Four electrons on a ring with a barrier

Four electrons (ħ = m = 1) move in the continuum on a ring of circumference 10, with −5 ≤ x ≤ 5, in the potential v(x) = 0.2χ[−0.25, 0.25], where χ is 1 on its interval and 0 elsewhere. They have the softened Coulomb repulsion w(r) = 0.5/√(r² + 1) along the chord r = (10/π)|sin(πΔx/10)|. E is the lowest singlet without flux. What does a flux Φ of half a quantum do?

Bounds, including those on w and one-electron levels, are rounded outwards (lower ones down, upper ones up). Gaps come from the printed numbers.

The lowest one-electron levels are:
Φ | orbital | free wavenumber | energy to first order in v | certified at least
0 | 1 | 0 | 0 + 0.010 | 0.008
0 | 2, 3 | ±(1/5)π | 0.197 + 0.010 ± 0.010 | 0.197, 0.216
0 | 4, 5 | ±(2/5)π | 0.790 + 0.010 ± 0.009 | 0.790, 0.809
½ | 1, 2 | ±(1/10)π | 0.049 + 0.010 ± 0.010 | 0.049, 0.067
½ | 3, 4 | ±(3/10)π | 0.444 + 0.010 ± 0.010 | 0.444, 0.463
Dropping w gives E ≥ 2 × 0.008 + 2 × 0.197 = 0.410, and w ≥ w(10/π) ≥ 0.149 for each of six pairs raises that to 1.304.

A preliminary trial state gives E ≤ 1.77. Bazley's inequality w ≥ P[P(w + c)⁻¹P]⁻¹P − c holds for any projection P and shift c > 0. If P keeps the orbital products with energy under the cutoff 1.77 + 6c, all others stay at or above 1.77, and a finite matrix gives the bound. Projected singly, the pairs in the orbitals (1,1,2,2), even or odd under exchange, would trade means for harmonic means:
pair | number | ⟨w⟩ | 1/⟨1/(w + 0.05)⟩ − 0.05
(1,1) even | 1 | 0.252 | 0.221
(1,2) odd | 3 | 0.251 − 0.072 ≈ 0.179 | 0.174
(1,2) even | 1 | 0.251 + 0.072 ≈ 0.323 | 0.290
(2,2) even | 1 | 0.265 | 0.225
First order is about 0.410 + 0.252 + 3 × 0.179 + 0.323 + 0.265 ≈ 1.787. The cutoff 2.07 keeps 47 singlets and gives 1.756. The best trial state's main configurations in the first eight orbitals have these uncertified weights.
orbitals | energy | in that matrix's lowest state | in the best trial state
(1,1,2,2) | 2 × 0.008 + 2 × 0.197 = 0.410 | 0.9260 | 0.9066
(1,1,3,3) | 2 × 0.008 + 2 × 0.216 = 0.448 | 0.0499 | 0.0681
(1,2,3,4) | 0.008 + 0.197 + 0.216 + 0.790 = 1.211 | 0.0099 | 0.0117
(2,2,3,3) | 2 × 0.197 + 2 × 0.216 = 0.826 | 0.0100 | 0.0088
(1,2,2,3) | 0.008 + 2 × 0.197 + 0.216 = 0.618 | 0.0016 | 0.0015
(1,1,4,4) | 2 × 0.008 + 2 × 0.790 = 1.596 | 0.0005 | 0.0005
(1,1,5,5) | 2 × 0.008 + 2 × 0.809 = 1.634 | 0.0004 | 0.0004
all others | – | 0.0017 | 0.0024

Rayleigh–Ritz gives upper bounds, and gaps are relative to w's effect, 1.36.
c | cutoff | states | lower | upper | gap | time
0.05 | 2.07 | 47 | 1.7569 | 1.7664 | 0.70% | 0.13 s
0.3 | 3.57 | 116 | 1.7633 | 1.7655 | 0.16% | 0.19 s
0.7 | 5.97 | 377 | 1.76486 | 1.76514 | 0.021% | 0.45 s
1.5 | 10.77 | 1228 | 1.765078 | 1.765098 | 0.0015% | 2.6 s
So 1.765078 ≤ E ≤ 1.765098. The trial state has ⟨Σw⟩ ≈ 1.33 and largest natural occupations 1.968, 1.848, 0.167, 0.014.

The same method encloses the other states.
state | bound without w | main orbitals and weight | lower | upper | minus E
lowest triplet at Φ = 0 | 0.429 | (1,1,2,3), 98% | 1.751133 | 1.751154 | [−0.013965, −0.013924]
lowest quintet at Φ = 0 | 1.211 | (1,2,3,4), over 99% | 2.4319504 | 2.4319528 | [0.6668524, 0.6668748]
lowest singlet at Φ = ½ | 0.232 | (1,1,2,2), 98% | 1.579089 | 1.579108 | [−0.186009, −0.185970]
lowest triplet at Φ = ½ | 0.609 | (1,1,2,3), 98% | 1.93033 | 1.93045 | [0.165232, 0.165372]
lowest quintet at Φ = ½ | 1.023 | (1,2,3,4), over 99% | 2.2447617 | 2.2447644 | [0.4796637, 0.4796864]
The flux lowers the ground state by between 0.172025 and 0.172065. The ground state is a triplet at Φ = 0 and a singlet at Φ = ½.

Other repulsions give:
w | ground state at Φ = 0 | at Φ = ½ | shift
0.05/√(r² + 1) | singlet [0.54999, 0.55001] | singlet [0.37037, 0.37038] | [−0.17964, −0.17961]
0.125/√(r² + 1) | singlet [0.75521, 0.75523] | singlet [0.57389, 0.57391] | [−0.18134, −0.18130]
0.25/√(r² + 1) | singlet [1.09455, 1.09460] | singlet [0.91110, 0.91115] | [−0.18350, −0.18340]
0.75/√(r² + 1) | triplet [2.40032, 2.40065] | singlet [2.23931, 2.23969] | [−0.16134, −0.16063]